Barta bounds for the 4fπ level of AlN¹⁹⁺ at R = 0.6

An electron in ℝ³ has H = −½Δ − 13/r_A − 7/r_B in atomic units, with A and B fixed 0.6 apart. With ξ = (r_A+r_B)/0.6 and η = (r_B−r_A)/0.6, 4fπ is ρe^(iφ)f(ξ)g(η), in cylindrical ρ and φ, where f has no node and g has 2 nodes. We enclose its energy E without any integral.

Bounds are rounded outwards (lower ones down, upper ones up). Gaps come from the printed bounds.

For E = −(50/9)p², 2r_Ar_B(H−E) acts on fg as the sum of
X = −(ξ²−1)∂² − 4ξ∂ + p²(ξ²−1) − 12ξ and Y = −(1−η²)∂² + 4η∂ + p²(1−η²) − 3.6η.
X's lowest eigenvalue α and Y's third β grow with p and cancel at 4fπ, so α + β ≥ 0 at some p proves E ≥ −(50/9)p². Barta's inequality, applied between the nodes, keeps them within the ranges of Xf/f and Yg/g for trial functions with the right numbers of nodes. These ratios have poles unless Xf and Yg vanish at the nodes.

From below, take p = 1.557, t = (ξ−1)/(ξ+1) in [0,1), and f = (ξ+1)^(1.854) e^(−1.557ξ)h(t). Then Xf/f has the term (3.114×3.854 − 12)ξ ≥ 0.001356, and the rest is −9.4814 − 5.2913t − [t(1−t)²h″ + (2 − 4.52t − 3.708t²)h′]/h. Put h = exp(∫v dt) with v = 0.72. That makes the rest
−10.9214 − 2.5553t + 3.7066t² − 0.5184t³,
whose turning and end values are −10.9214 at t = 0, −11.3857 at 0.37 and −10.2885 at 1. Adding the ξ term's 0.001356, α ≥ −11.385.
Put g = (η+0.332)(η−0.571)exp(∫v dη) with v = ℓ + (η+0.332)(η−0.571)(−0.023 − 0.004η), where ℓ ≈ 0.4442 + 0.2501η has the least degree that makes Yg vanish at −0.332 and 0.571. Then Yg/g = 2.4242 − 3.6η − 2.4242η² − (1−η²)(0.4576 + 0.1859η + 0.0340η² − 0.0149η³ − 0.0016η⁴ + 0.0002η⁵ + (2×10⁻⁵)η⁶) + 4η(0.4486 + 0.2564η − 0.0220η² − 0.004η³) − (−9.4190 − 1.9865η − 1.0276η² + 0.0901η³ + 0.016η⁴), the last bracket coming from differentiating the factor (η+0.332)(η−0.571). That is
11.3856 − 0.0051η + 0.0526η² + 0.0226η³ + 0.0035η⁴ − 0.0151η⁵ − 0.0016η⁶ + 0.0002η⁷ + (2×10⁻⁵)η⁸,
whose turning and end values are 11.4377 at η = −1, 11.3855 at 0.05 and 11.4427 at 1. So β ≥ 11.385, α + β ≥ 0, and E ≥ −(50/9)(1.557)² ≥ −13.469. Here and below, coefficients are shown rounded, but each step and value uses the exact ones.

From above, take p = 1.5, and f = (ξ+1)^(2) e^(−1.5ξ)h(t). Then Xf/f has the term (3×4 − 12)ξ = 0, and the rest is −10 − 6t − [t(1−t)²h″ + (2 − 4t − 4t²)h′]/h. Put h = exp(∫v dt) with v = 0.75. That makes the rest
−11.5 − 3.563t + 4.125t² − 0.563t³,
whose turning and end values are −11.500 at t = 0, −12.322 at 0.48 and −11.500 at 1. So α ≤ −11.50.
Put g = (η+0.33)(η−0.57)exp(∫v dη) with v = ℓ + (η+0.33)(η−0.57)(−0.02), where ℓ ≈ 0.446 + 0.230η has the least degree that makes Yg vanish at −0.33 and 0.57. Then Yg/g = 2.25 − 3.6η − 2.25η² − (1−η²)(0.438 + 0.171η + 0.037η² − 0.009η³ + 0.0004η⁴) + 4η(0.450 + 0.235η − 0.02η²) − (−9.484 − 1.976η − 0.930η² + 0.08η³)
= 11.296 + 0.005η + 0.020η² + 0.021η³ + 0.037η⁴ − 0.009η⁵ + 0.0004η⁶,
whose turning and end values are 11.337 at η = −1, 11.296 at −0.15 and 11.370 at 1. So β ≤ 11.37, α + β ≤ −0.13, and E ≤ −(50/9)(1.5)² ≤ −12.50.

At p = 1.557, α's floor −11.385 becomes −14.78 without the coefficient 0.72. At p = 1.557, β's floor 11.385 becomes 10.25 with the node −0.332 at −0.382, 9.43 with the node −0.332 at −0.282, 8.33 with the node 0.571 at 0.521, 9.59 with the node 0.571 at 0.621, 11.341 without the coefficient −0.023 and 11.386 without the coefficient −0.004. A floor can rise here because the certificate's numbers were rounded. Without (ξ+1)^(1.854), Xf/f would fall like −5.772ξ and give no bound.

Tuning p, the nodes and the polynomials in the two exponents, of the listed degrees in t and η, gives these bounds on E. It starts from a fit to the finite-difference results below. The slack is how far the floors lie under α and β at the true p.
degrees | lower | upper | gap/(−E) | slack under α, β | time
0, 2 | −16.7 | −10.5 | 46% | 3, 0.05 | 80 ms
0, 3 | −16.6 | −10.6 | 45% | 3, 0.004 | 90 ms
1, 4 | −13.45 | −12.70 | 5.6% | 0.06, 0.0007 | 0.1 s
1, 5 | −13.44 | −12.70 | 5.5% | 0.06, 2×10⁻⁵ | 0.1 s
2, 6 | −13.398 | −13.364 | 0.25% | 0.02, 7×10⁻⁶ | 0.1 s
3, 8 | −13.3807 | −13.3755 | 0.039% | 0.0007, <10⁻⁶ | 0.1 s
4, 10 | −13.38017 | −13.37976 | 0.0031% | 0.0002, <10⁻⁶ | 0.2 s

Finite differences, uncertified, give E ≈ −13.3799 and α = −β ≈ −11.40, with g vanishing at η ≈ −0.332 and 0.570.